Tsirelson's bound for a Bell operator with 4 + 4 observables

Hermitian operators Aᵢ on one system and Bⱼ on another all square to 1. Let E₀ be the least mean of H over all such operators and all states. Does the bound for numbers ±1 still hold?
  (a) H = A₁(B₁ + B₂ + B₃) + A₂(B₁ − B₂ + B₄) + A₃(B₂ + B₃) + A₄(B₂ − B₄)
  (b) H = A₁(3B₁ + 2B₂ + 2B₃) + A₂(B₁ − B₂ − 3B₄) + A₃(2B₂ − B₃) + A₄(B₂ + 3B₄)
  (c) H = A₁(2B₁ + 2B₂ + B₃) + A₂(2B₁ − B₂ + 2B₄) + A₃(2B₂ − B₃) + A₄(2B₂ + 2B₄)
  (d) H = A₁(B₁ + B₂ + B₃) + A₂(B₁ − B₂ − B₄) + A₃(B₂ − B₃) + A₄(B₂ − B₄)

Bounds are rounded outwards (lower ones down, upper ones up). Percentages come from the rounded numbers as printed.

(a) Write H = Σ AᵢCᵢ. With numbers ±1, the best A's give −Σ|Cᵢ|, and B₁ = 1 loses nothing. The signs of the B's give Σ|Cᵢ| = 6 for ++++, 8 for +++−, 2 for ++−+, 4 for ++−−, 6 for +−++, 2 for +−+−, 8 for +−−+, 4 for +−−−. So classically H ≥ −8.

For operators, with braces for anticommutators,
  C₁² = 3 + {B₁, B₂} + {B₁, B₃} + {B₂, B₃}
  C₂² = 3 − {B₁, B₂} + {B₁, B₄} − {B₂, B₄}
  C₃² = 2 + {B₂, B₃}
  C₄² = 2 − {B₂, B₄}
Weights are chosen roughly in proportion to 1/√⟨Cᵢ²⟩ at a numerical minimum of ⟨H⟩. The anticommutators cancel or fit into squares: W = C₁² + C₂² + C₃² + C₄² = 10 + {B₁, B₃} + {B₁, B₄} + 2{B₂, B₃} − 2{B₂, B₄} = 19 − [(B₁ − B₃ − B₄)² + (−2B₂ + B₃ − B₄)²] ≤ 19. As ⟨AᵢCᵢ⟩² ≤ ⟨Cᵢ²⟩, Cauchy–Schwarz gives ⟨H⟩² ≤ (1 + 1 + 1 + 1)·19 = 76, and E₀ ≥ −2√19 ≥ −8.7178.

In a singlet, spin components along unit vectors a and b have the mean product −a·b, so an Aᵢ along Cᵢ gives minus its length. With Pauli matrices Z and X, take B₁ = Z, B₂ = X, B₃ = (5/13)Z + (12/13)X, B₄ = (5/13)Z − (12/13)X. Then
  C₁ = (18/13)Z + (25/13)X, of length √949/13
  C₂ = (18/13)Z − (25/13)X, of length √949/13
  C₃ = (5/13)Z + (25/13)X, of length 5√26/13
  C₄ = −(5/13)Z + (25/13)X, of length 5√26/13
and ⟨H⟩ ≤ −8.6616, which breaks the classical bound.

Hence −8.7178 ≤ E₀ ≤ −8.6616, a gap of 8.5% of the trial state's violation of the classical bound (8.6616 − 8 = 0.6616).

(b) The signs of the B's give Σ|Cᵢ| = 15 for ++++, 13 for +++−, 13 for ++−+, 11 for ++−−, 9 for +−++, 15 for +−+−, 5 for +−−+, 11 for +−−−. So classically H ≥ −15.

For operators,
  C₁² = 17 + 6{B₁, B₂} + 6{B₁, B₃} + 4{B₂, B₃}
  C₂² = 11 − {B₁, B₂} − 3{B₁, B₄} + 3{B₂, B₄}
  C₃² = 5 − 2{B₂, B₃}
  C₄² = 10 + 3{B₂, B₄}
Then W = 2C₁² + 3C₂² + 5C₃² + 3C₄² = 122 + 9{B₁, B₂} + 12{B₁, B₃} − 9{B₁, B₄} − 2{B₂, B₃} + 18{B₂, B₄} = 188 − [(1/13)(−12B₁ + 2B₂ + 13B₃)² + (3/221)(17B₁ − 31B₂ + 39B₄)² + (1/476)(28B₂ − 27B₄)² + (23/28)B₄²] ≤ 188. So ⟨H⟩² ≤ (1/2 + 1/3 + 1/5 + 1/3)·188 = 3854/15, and E₀ ≥ −16.0292.

Take B₁ = Z, B₂ = X, B₃ = Z, B₄ = −(3/5)Z + (4/5)X. Then
  C₁ = 5Z + 2X, of length √29
  C₂ = (14/5)Z − (17/5)X, of length √485/5
  C₃ = −Z + 2X, of length √5
  C₄ = −(9/5)Z + (17/5)X, of length √370/5
and ⟨H⟩ ≤ −15.8728, which breaks the classical bound.

Hence −16.0292 ≤ E₀ ≤ −15.8728, a gap of 18% of the trial state's violation of the classical bound (15.8728 − 15 = 0.8728).

(c) The signs of the B's give Σ|Cᵢ| = 13 for ++++, 7 for +++−, 13 for ++−+, 7 for ++−−, 9 for +−++, 9 for +−+−, 7 for +−−+, 7 for +−−−. So classically H ≥ −13.

For operators,
  C₁² = 9 + 4{B₁, B₂} + 2{B₁, B₃} + 2{B₂, B₃}
  C₂² = 9 − 2{B₁, B₂} + 4{B₁, B₄} − 2{B₂, B₄}
  C₃² = 5 − 2{B₂, B₃}
  C₄² = 8 + 4{B₂, B₄}
Then W = 3C₁² + 4C₂² + 5C₃² + 3C₄² = 112 + 4{B₁, B₂} + 6{B₁, B₃} + 16{B₁, B₄} − 4{B₂, B₃} + 4{B₂, B₄} = 166 − [(−3B₁ + 2B₂ + 2B₃)² + 2(B₁ + B₂ − 2B₄)² + 12(−B₁ + B₄)² + B₁²] ≤ 166. So ⟨H⟩² ≤ (1/3 + 1/4 + 1/5 + 1/3)·166 = 5561/30, and E₀ ≥ −13.6150.

Take B₁ = Z, B₂ = (4/5)Z + (3/5)X, B₃ = (3/5)Z − (4/5)X, B₄ = Z. Then
  C₁ = (21/5)Z + (2/5)X, of length √445/5
  C₂ = (16/5)Z − (3/5)X, of length √265/5
  C₃ = Z + 2X, of length √5
  C₄ = (18/5)Z + (6/5)X, of length 6√10/5
and ⟨H⟩ ≤ −13.5055, which breaks the classical bound.

Hence −13.6150 ≤ E₀ ≤ −13.5055, a gap of 22% of the trial state's violation of the classical bound (13.5055 − 13 = 0.5055).

(d) The signs of the B's give Σ|Cᵢ| = 4 for ++++, 6 for +++−, 4 for ++−+, 6 for ++−−, 6 for +−++, 6 for +−+−, 4 for +−−+, 4 for +−−−. So classically H ≥ −6.

For operators,
  C₁² = 3 + {B₁, B₂} + {B₁, B₃} + {B₂, B₃}
  C₂² = 3 − {B₁, B₂} − {B₁, B₄} + {B₂, B₄}
  C₃² = 2 − {B₂, B₃}
  C₄² = 2 − {B₂, B₄}
Then W = 3C₁² + 3C₂² + 4C₃² + 4C₄² = 34 + 3{B₁, B₃} − 3{B₁, B₄} − {B₂, B₃} − {B₂, B₄} = 47 − [(B₂ + B₃ + B₄)² + (3/2)(2B₁ − B₃ + B₄)² + (1/2)(B₃ + B₄)²] ≤ 47. So ⟨H⟩² ≤ (1/3 + 1/3 + 1/4 + 1/4)·47 = 329/6, and E₀ ≥ −7.4050.

Take B₁ = Z, B₂ = X, B₃ = (12/13)Z − (5/13)X, B₄ = −(12/13)Z − (5/13)X. Then
  C₁ = (25/13)Z + (8/13)X, of length √689/13
  C₂ = (25/13)Z − (8/13)X, of length √689/13
  C₃ = −(12/13)Z + (18/13)X, of length 6√13/13
  C₄ = (12/13)Z + (18/13)X, of length 6√13/13
and ⟨H⟩ ≤ −7.3664, which breaks the classical bound.

Hence −7.4050 ≤ E₀ ≤ −7.3664, a gap of 2.8% of the trial state's violation of the classical bound (7.3664 − 6 = 1.3664).